Valence bonds for a Heisenberg magnet on the complete bipartite graph of 2 + 3 sites

Site i has spin sᵢ and spin vector Sᵢ (ħ = 1). Enclose the lowest level E₀ of total spin 1/2, for
  (a) H = S₁·S₃ + S₁·S₄ + S₁·S₅ + S₂·S₃ + S₂·S₄ + S₂·S₅, with all spins 1/2
  (b) H = 3S₁·S₃ + 2S₁·S₄ + 2S₁·S₅ + S₂·S₃ + S₂·S₄ + S₂·S₅, with all spins 1/2
  (c) H = S₁·S₃ + 3S₁·S₄ + S₁·S₅ + S₂·S₃ + S₂·S₄ + S₂·S₅, with all spins 1/2
  (d) H = 3S₁·S₃ + S₁·S₄ + S₁·S₅ + S₂·S₃ + 3S₂·S₄ + 3S₂·S₅, with all spins 1/2

Bounds, including those on percentages, are rounded outwards (lower ones down, upper ones up). Percentages come from the rounded numbers as printed.

(a) Let (i j) be the singlet ↑ᵢ↓ⱼ − ↓ᵢ↑ⱼ, and let the unpaired spin point up. A basis is a = (1 2)(3 4), b = (2 3)(4 5), c = (1 2)(4 5), d = (1 4)(2 3), e = (2 5)(3 4). The operator Tᵢⱼ = ½ − 2Sᵢ·Sⱼ is 1 minus the swap, and crossed bonds reduce by (1 3)(2 4) = (1 2)(3 4) + (1 4)(2 3) and (1 3)↑₂ = (1 2)↑₃ + (2 3)↑₁. It turns a, b, c, d, e into
  T₁₃: a + d, b + c, b + c, a + d, −a − b − c − d
  T₁₄: −d, −d, a + b + c + d + e, 2d, a + b + c + d + e
  T₁₅: a + e, b + d, −a − b − d − e, b + d, a + e
  T₂₃: −d, 2b, −b, 2d, −b
  T₂₄: a + d, b + e, −a − b − d − e, a + d, b + e
  T₂₅: −e, −e, a + b + c + d + e, a + b + c + d + e, 2e
Here H = 3/2 + K/2 with K = −T₁₃ − T₁₄ − T₁₅ − T₂₃ − T₂₄ − T₂₅, and
  Ka = −3a
  Kb = −5b − c
  Kc = −3c
  Kd = −3a − 2b − c − 8d − e
  Ke = −a − 5e

The characteristic polynomial is x⁵ + 24x⁴ + 222x³ + 992x² + 2145x + 1800 = (x + 3)²(x + 5)²(x + 8). The lowest root is −8. Hence E₀ = −5/2 = −2.5. The best single pairing, (1 5)(2 4), has −3/2, so resonance supplies about 40% of E₀. An eigenvector is 2a + 2b + c + 3d + e.

(b) Here H = 5/2 + K/2 with K = −3T₁₃ − 2T₁₄ − 2T₁₅ − T₂₃ − T₂₄ − T₂₅, and
  Ka = −6a − d − e
  Kb = −8b − 3c
  Kc = −2b − 6c
  Kd = −5a − 3b − c − 13d − e
  Ke = −a + b + c + d − 7e

The characteristic polynomial is x⁵ + 40x⁴ + 612x³ + 4476x² + 15652x + 21000 = (x² + 14x + 42)(x³ + 26x² + 206x + 500). At x = −13.45 − u, x³ + 26x² + 206x + 500 is −(u³ + 14.35u² + 49.3075u + 0.373…), which has no zero for u ≥ 0, and at x = −13.44 it has the other sign, about 0.12. The factor x² + 14x + 42 first vanishes at −7 − √7 ≈ −9.65. So the lowest root lies between −13.45 and −13.44. Hence −4.225 ≤ E₀ ≤ −4.22. The best single pairing, (1 3)(2 5), has −3, so resonance supplies between 28% and 29% of E₀.

(c) Here H = 2 + K/2 with K = −T₁₃ − 3T₁₄ − T₁₅ − T₂₃ − T₂₄ − T₂₅, and
  Ka = −3a + 2d
  Kb = −5b − c + 2d
  Kc = −2a − 2b − 5c − 2d − 2e
  Kd = −3a − 2b − c − 12d − e
  Ke = −3a − 2b − 2c − 2d − 7e

The characteristic polynomial is x⁵ + 32x⁴ + 386x³ + 2192x² + 5889x + 6032 = (x² + 12x + 29)(x³ + 20x² + 117x + 208). At x = −11.24 − u, x³ + 20x² + 117x + 208 is −(u³ + 13.72u² + 46.4128u + 0.362…), and at x = −11.23 it is about 0.10. The factor x² + 12x + 29 first vanishes at −6 − √7 ≈ −8.65. So the lowest root lies between −11.24 and −11.23. Hence −3.62 ≤ E₀ ≤ −3.615. The best single pairing, (1 4)(2 3), has −3, so resonance supplies between 17% and 18% of E₀.

(d) Here H = 3 + K/2 with K = −3T₁₃ − T₁₄ − T₁₅ − T₂₃ − 3T₂₄ − 3T₂₅, and
  Ka = −7a − 4d + 2e
  Kb = −9b − 3c
  Kc = −2b − 7c
  Kd = −9a − 4b − 3c − 14d − 3e
  Ke = a + 2c + 2d − 11e

The characteristic polynomial is x⁵ + 48x⁴ + 866x³ + 7296x² + 28449x + 41040 = (x² + 16x + 57)(x³ + 32x² + 297x + 720). At x = −17.08 − u, x³ + 32x² + 297x + 720 is −(u³ + 19.24u² + 79.0592u + 0.202…), and at x = −17.07 it is about 0.59. The factor x² + 16x + 57 first vanishes at −8 − √7 ≈ −10.65. So the lowest root lies between −17.08 and −17.07. Hence −5.54 ≤ E₀ ≤ −5.535. The best single pairing, (1 3)(2 5), has −9/2, so resonance supplies between 18% and 19% of E₀.